²⁹Si in the d5/2–s1/2 shell model with a Gaussian force

²⁹Si is modelled as six protons and seven neutrons outside an inert ¹⁶O core, in the finite basis of the orbits 0d5/2 and 1s1/2 at ε = 0 and 0.9 MeV. They interact only through the force v exp(−r₁₂²/(0.6 b)²), for oscillator orbitals of length b, with v = −72, −48, 0 and 0 MeV in triplet-even, singlet-even, triplet-odd and singlet-odd states. Bound the ground-state energy E, the lowest of 34 levels.

Bounds are rounded outwards (lower ones down, upper ones up). Gaps come from the printed numbers.

Diagonal elements of the interaction V, in MeV:
d5/2–d5/2, J = 0…5: −1.64, −1.37, −0.44, −0.88, −0.22, −1.63
d5/2–s1/2, J = 2, 3: −0.57, −1.43 (T = 0) and −0.57, 0 (T = 1)
s1/2–s1/2, J = 0, 1: −1.35, −2.02
Between J = 0 pairs in d5/2, s1/2, V ≈ [−1.64, −0.53; −0.53, −1.35].

Average over all determinants of protons (d5/2)⁶, neutrons (d5/2)⁶ (s1/2)¹. Pair counts times means of the unrounded V, isospin 0 then 1, are 21·(−1.344) + 45·(−0.385) for d5/2–d5/2 and 3·(−1.073) + 9·(−0.238) for d5/2–s1/2. With Σε = 0.9, this centroid gives E ≤ −50.01.

H is the sum over 78 pairs of V + (ε₁ + ε₂)/12, whose lowest eigenvalues, with their (J, T), are at least −2.218 (1, 0), −1.994 (0, 1), −1.876 (3, 0) and −1.635 (5, 0). So E ≥ 78·(−2.218) ≥ −173.01. By Sasaki's bound one pair state holds at most (13 − 1)/2 = 6 pairs, so filling the multiplets gives E ≥ 18·(−2.218) + 18·(−1.994) + 42·(−1.876) ≥ −154.61.

Minimizing ⟨H⟩ over two-body density matrices that obey necessary conditions gives a lower bound. Coupled to good angular momentum, the matrix has 16 entries, with ⟨T²⟩ ≥ 3/4. D, Q and G require ⟨O†O⟩ ≥ 0 for O = aa, a†a† and a†a, and T1 and T2 require ⟨O†O + OO†⟩ ≥ 0 for a†a†a† and a†a†a, in blocks labelled by the rank and isospin of O. Where a row's optimum clearly violates a block not yet imposed, one is named.
conditions | blocks, largest size | E ≥ | gap | violated eigenvalue | time
D | 8, 2 | −160.89 | 4732% | G(2, 0): −8.3 | 10 ms
DQ | 16, 2 | −51.71 | 46% | G(1, 0): −0.11 | 20 ms
DG | 20, 3 | −54.54 | 167% | Q(3, 0): −0.23 | 30 ms
DQG | 28, 3 | −51.26 | 27% | T2(5/2, 1/2): −0.030 | 30 ms
+T1 | 40, 6 | −51.26 | 27% | T2(5/2, 1/2): −0.030 | 50 ms
+T2 | 55, 18 | −51.10 | 20% | – | 0.1 s
From above, Hartree–Fock (90 ms) gives −50.01 and diagonalization (34 states, 20 ms) gives −50.64. So −51.10 ≤ E ≤ −50.64 MeV, with the lower bound from the +T2 row, whose own certificate isn't printed. Gaps to that upper bound are shares of 2.33 MeV, the depth of V's lowest eigenvalue.

In the trial state, the DQG certificate's squares make up its gap of 0.62 MeV (G 76%, Q 24%). Of its 12 G blocks, these matter most. Listed, from unrounded values, are the lowest eigenvalue at the DQ optimum, the MeV lost if the block is dropped, its squares' value in the trial state, and the main transitions in its leading square.
block | eigenvalue | loss | value | transitions
(2, 0) | −0.11 | 0.10 | 0.20 | 66% s1/2→d5/2, 34% d5/2→s1/2
(1, 0) | −0.11 | 0.062 | 0.04 | 92% d5/2→d5/2, 8% s1/2→s1/2
(3, 0) | −0.07 | 0.023 | 0.22 | 76% d5/2→d5/2, 17% s1/2→d5/2, 7% d5/2→s1/2

The orbits' occupations (uncertified), and the number of pairs in the fullest J = 0 isotriplet, with I the total spin:
optimum | d5/2 | s1/2 | pairs | ⟨I²⟩
DQ | 10.54 | 2.46 | 3.51 | −10.9
DQG | 10.27 | 2.73 | 3.35 | 2.2
+T1 | 10.27 | 2.73 | 3.35 | 2.2
+T2 | 10.37 | 2.63 | 3.19 | 3.2
Hartree–Fock | 12.00 | 1.00 | 3.00 | 0.8
diagonalization | 11.24 | 1.76 | 2.92 | 0.8

The lowest level of each of these spins, with the same H, has these two lower bounds and upper bound:
I | DQG | +T2 | E ≤
1/2 | −51.16 | −50.98 | −50.64
3/2 | −51.24 | −51.09 | −48.93
5/2 | −51.12 | −50.90 | −50.18
7/2 | −50.89 | −50.50 | −48.52
9/2 | −50.24 | −49.96 | −48.89
11/2 | −49.28 | −49.22 | −48.02
13/2 | −48.15 | −48.15 | −48.14
These figures can't order I = 3/2 or 5/2 against I = 1/2. Above the I = 1/2 level, I = 9/2 lies at 0.68 to 2.09, I = 7/2 lies at 0.14 to 2.46 and I = 13/2 lies at 2.49 to 2.84 MeV, and I = 11/2 lies above it too.